Two bosons on a ring with a barrier

Two bosons (ħ = m = 1) move in the continuum on a ring of circumference 6, with −3 ≤ x ≤ 3, in the potential v(x) = 0.2χ[−0.25, 0.25], where χ is 1 on its interval and 0 elsewhere. They have the Gaussian repulsion w(r) = 4 exp(−r²) along the chord r = (6/π)|sin(πΔx/6)|. E is the lowest level without flux. What does a flux Φ of half a quantum do?

Bounds, including those on w and one-particle levels, are rounded outwards (lower ones down, upper ones up). Tabulated gaps come from the printed numbers.

The lowest one-particle levels are:
Φ | orbital | free wavenumber | energy to first order in v | certified at least
0 | 1 | 0 | 0 + 0.017 | 0.015
0 | 2, 3 | ±(1/3)π | 0.548 + 0.017 ± 0.016 | 0.549, 0.580
½ | 1, 2 | ±(1/6)π | 0.137 + 0.017 ± 0.016 | 0.137, 0.168
Dropping w gives E ≥ 2 × 0.015 = 0.030, and w ≥ w(6/π) ≥ 0.104 raises that to 0.134.

A preliminary trial state gives E ≤ 0.64. Bazley's inequality w ≥ P[P(w + c)⁻¹P]⁻¹P − c holds for any projection P and shift c > 0. If P keeps the orbital products with energy under the cutoff 0.64 + c, all others stay at or above 0.64, and a finite matrix gives the bound. For the orbitals (1,1) alone, ⟨w⟩ ≈ 1.311 would become 1/1.217 − 0.3 ≈ 0.522 at c = 0.3. The cutoff 0.94 keeps (1,1), (1,2) and (1,3), where 1/(w + 0.3) ≈ [[1.217, 0, −0.065], [0, 0.631, 0], [−0.065, 0, 0.650]]. From unrounded entries and orbital energies, H becomes [[0.557, 0, 0.083], [0, 1.849, 0], [0.083, 0, 1.843]], which gives 0.551. The final trial state's main configurations in the first eight orbitals have these uncertified weights.
orbitals | energy | in that matrix's lowest state | in the final trial state
(1,1) | 2 × 0.015 = 0.030 | 0.9959 | 0.7469
(2,2) | 2 × 0.549 = 1.098 | left out | 0.1349
(3,3) | 2 × 0.580 = 1.160 | left out | 0.1149
(1,3) | 0.015 + 0.580 = 0.595 | 0.0041 | 0.0032
all others | – | under 0.0005 | 0.0001

Rayleigh–Ritz gives upper bounds, and gaps are relative to w's effect, 0.602.
c | cutoff | states | lower | upper | gap | time
0.3 | 0.94 | 3 | 0.55 | 1.34 | 131% | 20 ms
3 | 3.64 | 12 | 0.6319 | 0.6334 | 0.25% | 20 ms
10 | 10.64 | 34 | 0.632466 | 0.632495 | 0.0048% | 20 ms
30 | 30.64 | 94 | 0.6324768 | 0.6324777 | 0.00015% | 30 ms
So 0.6324768 ≤ E ≤ 0.6324777. Even without w, the enclosures of the orbital energies would leave a gap of 7.8×10⁻⁷. The trial state has ⟨w⟩ ≈ 0.325 and largest natural occupations 1.4985, 0.2697, 0.2315, 0.0001.

The same method encloses the other state.
state | bound without w | main orbitals and weight | lower | upper | minus E
lowest level at Φ = ½ | 0.274 | (1,1), 39% | 0.8876540 | 0.8876546 | [0.2551763, 0.2551778]
The flux raises the ground state by between 0.2551763 and 0.2551778.

Other repulsions give:
w | ground state at Φ = 0 | at Φ = ½ | shift
0.4 exp(−r²) | [0.14809, 0.14810] | [0.41053, 0.41054] | [0.26243, 0.26245]
exp(−r²) | [0.28181, 0.28182] | [0.54414, 0.54415] | [0.26232, 0.26234]
2 exp(−r²) | [0.43500, 0.43502] | [0.69374, 0.69375] | [0.25872, 0.25875]
6 exp(−r²) | [0.77829, 0.77830] | [1.03193, 1.03194] | [0.25363, 0.25365]